Rydberg blockade on a 9-site fragment of the face-centred cubic lattice, at detuning Δ = 3

Among 9 atoms, the blockaded pairs are 1–2, 1–3, 1–4, 2–3, 2–4, 3–4, 4–5, 4–7, 4–8, 5–6, 5–7, 5–8, 6–8, 7–8, 7–9, 8–9. No such pair may be doubly excited. In units of half the Rabi frequency, H = −Σ σˣᵢ − Δk on the allowed configurations, where k counts excited atoms and Δ = 3. Bound the lowest energy E₀.

Bounds, including those on Hψ/ψ, ⟨k⟩ and the cliques' levels, are rounded outwards (lower ones down, upper ones up). Widths come from the printed bounds.

Keeping the blockade only inside the cliques {1,2,3,4}, {5,6}, {7,8,9} enlarges the space, which can only lower the energy. Each clique is then a superatom whose drive grows as √size, with lowest level −(3 + √(9 + 4×4))/2 = −4, −(3 + √(9 + 4×3))/2 > −3.792 and −(3 + √(9 + 4×2))/2 > −3.562, so E₀ ≥ −4 − 3.792 − 3.562 = −11.354.

Off-diagonal elements are ≤ 0, so E₀ ≥ min Hψ/ψ for any ψ > 0 (Barta). The N(k) configurations with k excitations leave at most F(k) atoms free to be excited. Take ψ = 1ᵏ. Then Hψ/ψ (last column) is lowest for an excited set that leaves the most free:
k | N | such a set | its free atoms | F | −k − 3k − F ≥
0 | 1 | {} | {1…9} | 9 | −9
1 | 9 | {6} | {1,2,3,4,7,9} | 6 | −10
2 | 20 | {6,9} | {1,2,3,4} | 4 | −12
3 | 10 | {1,5,9} | {} | 0 | −12
So this ψ gives E₀ ≥ −12.00. From above, ψ = 1.9ᵏ weights the rows by N×3.61ᵏ ≈ 1, 32.5, 261, 470. The unrounded weights give ⟨k⟩ ≥ 2.570, so E₀ ≤ −(3 + 2/1.9)⟨k⟩ ≤ −10.41.

Now let ψ be any function of k. Barta gives E₀ ≥ −11.8 if every ratio r(k) = ψ(k+1)/ψ(k) has F(k)r(k) ≤ 11.8 − 3k − k/r(k−1). Rounding each down:
  r(0) = 11.8/9 → 1.311
  r(1) = (11.8 − 3 − 1/1.311)/6 → 1.339
  r(2) = (11.8 − 6 − 2/1.339)/4 → 1.076
and finally 11.8 − 9 − 3/1.076 ≈ 0.012 ≥ 0. This is a tridiagonal eigenproblem with squared off-diagonals (k+1)F(k) = 9, 12, 12. Rayleigh's upper bound replaces F(k) by its mean (k+1)N(k+1)/N(k), giving 9, 2²×20/9 ≈ 8.89, 3²×10/20 ≈ 4.50.

Or each excited atom brings its own factor:
atoms | neighbours | factor | true occupation ≈
6, 9 | 6: {5,8} | 1.91 | 0.71
1, 2, 3 | 1: {2,3,4} | 1.06 | 0.24
5, 7 | 5: {4,6,7,8} | 1.49 | 0.16
8 | 8: {4,5,6,7,9} | 0.24 | 0.001
4 | 4: {1,2,3,5,7,8} | 0.91 | 0.08
Of the 40 configurations, none is worse than the first of these three:
  {4,6,9} excited, none free: −9 − 1/0.91 − 2/1.91 ≥ −11.147
  {1,6,7} excited, none free: −9 − 1/1.06 − 1/1.91 − 1/1.49 ≥ −11.139
  {6,9} excited, {1,2,3,4} free: −6 − 2/1.91 − 3×1.06 − 0.91 ≥ −11.138
So E₀ ≥ −11.147, against −12.00 with one factor.

Barta's and Rayleigh's bounds, each optimized separately, with parameters counted after symmetry and widths relative to the 1.8679 that driving provably gains below −9:
  ψ(k), from the two tridiagonal eigenvalues (3 parameters): [−11.7923, −10.4507], 72%
  a factor per excited atom (5 parameters): [−11.1380, −10.8482], 16%
  × a function of k (7 parameters): [−11.0756, −10.8488], 12%
  × a factor per free atom (10 parameters): [−10.8831, −10.8678], 0.82%
  × second-neighbour pair factors (13 parameters): [−10.8802, −10.8679], 0.66%
  eigenvector (all 40 configurations): [−10.8680, −10.8679]

Eigenvectors also give E₀ ≥ −10.2336 at Δ = 2.75 and −11.5138 at 3.25. By concavity in Δ, the ground state's ⟨k⟩ lies between 4(10.8679 − 10.2336) = 2.5372 and 4(11.5138 − 10.8679) = 2.5836. So a measurement finds one of the 10 maximum independent sets with probability ≥ ⟨k⟩ − 2 ≥ 0.5372 (numerically 0.62).